Young-diagram inequalities for an SU(3) strip with three sites, one triangle and one pentagon per cell

For each n ∈ ℤ, the sites aₙ, bₙ and cₙ have three states (colours), P swaps two sites, and

H = Σₙ [P(aₙ, bₙ) + P(aₙ, aₙ₊₁) + P(aₙ, bₙ₊₁) + P(bₙ, cₙ) + P(cₙ, aₙ₊₂)].

Bound the ground-state energy per cell, e, in exact rationals.

Bounds and percentage ranges are rounded outwards (lower ends down, upper ends up), but values after ≈ are rounded to the nearest. The gap and percentages come from the printed bounds.

Averaged over n, let x = ⟨P(aₙ, bₙ)⟩, y = ⟨P(aₙ, aₙ₊₁)⟩, z = ⟨P(aₙ, bₙ₊₁)⟩, u = ⟨P(bₙ, cₙ)⟩ and v = ⟨P(cₙ, aₙ₊₂)⟩, so that e = x + y + z + u + v. A block here is two groups of sites, with one coupling inside each and one between them. The sum P(A) of all swaps in a group equals Σ(column − row) over the boxes of its Young diagram, which has at most three rows and is written by row lengths. The swaps across are P(A; B) = P(A ∪ B) − P(A) − P(B), and α⊗β → γ gives the diagrams of A, B and A ∪ B. A block's lowest level is a linear inequality on the means, and a linear program combines these.

Single bonds give x ≥ −1, y ≥ −1, z ≥ −1, u ≥ −1 and v ≥ −1, so e ≥ −1 − 1 − 1 − 1 − 1 = −5. Such blocks of three gain nothing in x, y, z, u and v alone.

Blocks of four sites:
- P(c₁, a₂, b₃; a₃) is least for [21]⊗[1] → [211], at −2 − 0 = −2, so x + y + v ≥ −2 (the last optimum had −3).
- P(a₁, a₂, c₂; b₂) is least for [21]⊗[1] → [211], at −2 − 0 = −2, so x + z + u ≥ −2 (was −3).
- P(c₁, a₂, b₄; a₃) is least for [21]⊗[1] → [211], at −2 − 0 = −2, so y + z + v ≥ −2 (was −3).
Then e = (1/2)(x + y + v) + (1/2)(x + z + u) + (1/2)(y + z + v) + (1/2)u ≥ −1 − 1 − 1 − 1/2 = −7/2 = −3.5. An optimal point is x = −1/2, y = −1/2, z = −1/2, u = −1, v = −1.

Blocks of five sites:
- P(c₁, a₂, b₃, b₄; a₃) is least for [22]⊗[1] → [221], at −2 − 0 = −2, tied with [31]⊗[1] → [311], so x + y + z + v ≥ −2 (was −5/2).
Then e = (x + y + z + v) + u ≥ −2 − 1 = −3. An optimal point is x = −1, y = 0, z = 0, u = −1, v = −1. Such blocks of six gain nothing in x, y, z, u and v alone.

All two-group blocks of up to six among nine consecutive sites (ordered a₁, b₁, c₁, a₂, …), with 24 unknowns, stay at −3.

From above, take products of antisymmetrized blocks. A swap is −1 inside one, and between blocks its mean is the chance of equal colours. Periods of 1, 2, 3 and 4 cells were searched.
- Single sites, repeated every two cells: give colour 1 to a₁, c₂, colour 2 to b₁, b₂ and colour 3 to c₁, a₂. Then x = 0, y = 0, z = 0, u = 0 and v = 0, so e ≤ 0.
- Pairs, repeated every two cells: antisymmetrize a₁b₁ in colours {1, 2} and b₂c₂ in colours {1, 2}; give colour 3 to c₁, a₂. Then x = (−1 + 0)/2 = −1/2, y = 0, z = (1/2 + 0)/2 = 1/4, u = (0 − 1)/2 = −1/2 and v = 0, so e ≤ −3/4 = −0.75.
- Up to three sites, repeated every four cells: antisymmetrize a₁a₂b₂ in a singlet, b₁c₁ in colours {1, 2}, c₂a₄ in colours {1, 3}, a₃b₃c₃ in a singlet and b₄c₄ in colours {1, 2}. Then x = (1/3 − 2×1 + 1/4)/4 = −17/48, y = (−1 + 3×1/3)/4 = 0, z = (−1 + 2×1/3 + 1/4)/4 = −1/48, u = (−3×1 + 1/3)/4 = −2/3 and v = (3×1/3 − 1)/4 = 0, so e ≤ −25/24 ≈ −1.0417.

Numerically, weighted clusters of 9 sites certify e ≥ −2.579 (2 s for the best cluster tried), and a matrix-product state of bond dimension 32 certifies e ≤ −1.952 (4 s). The gap between the rational bounds −3 and −25/24 is 1.96, about 54% of the best upper bound's depth below the infinite-temperature energy of 5/3. By the numerical bounds, the rational lower bound's own error is 21 to 54% of that gap.

The matrix-product state has x = −0.608, y = −0.198, z = −0.124, u = −0.690 and v = −0.333 (uncertified).

With coupling J on the v bonds, e = x + y + z + u + Jv. Other blocks then matter too:
- P(a₁, b₂, a₃, b₃; a₂) is least for [22]⊗[1] → [221], at −2 − 0 = −2, tied with [31]⊗[1] → [311], so x + 2y + z ≥ −2.
- P(c₁, a₂, b₃, a₄, b₄; a₃) is least for [32]⊗[1] → [321], at 0 − 2 = −2, tied with [41]⊗[1] → [411], so x + 2y + z + v ≥ −2.

J | optimal x, y, z, u, v | e ≥
0 to 1/2 | −1, −1/2, 0, −1, 0 | −5/2
1/2 to 4 | −1, 0, 0, −1, −1 | −2 − J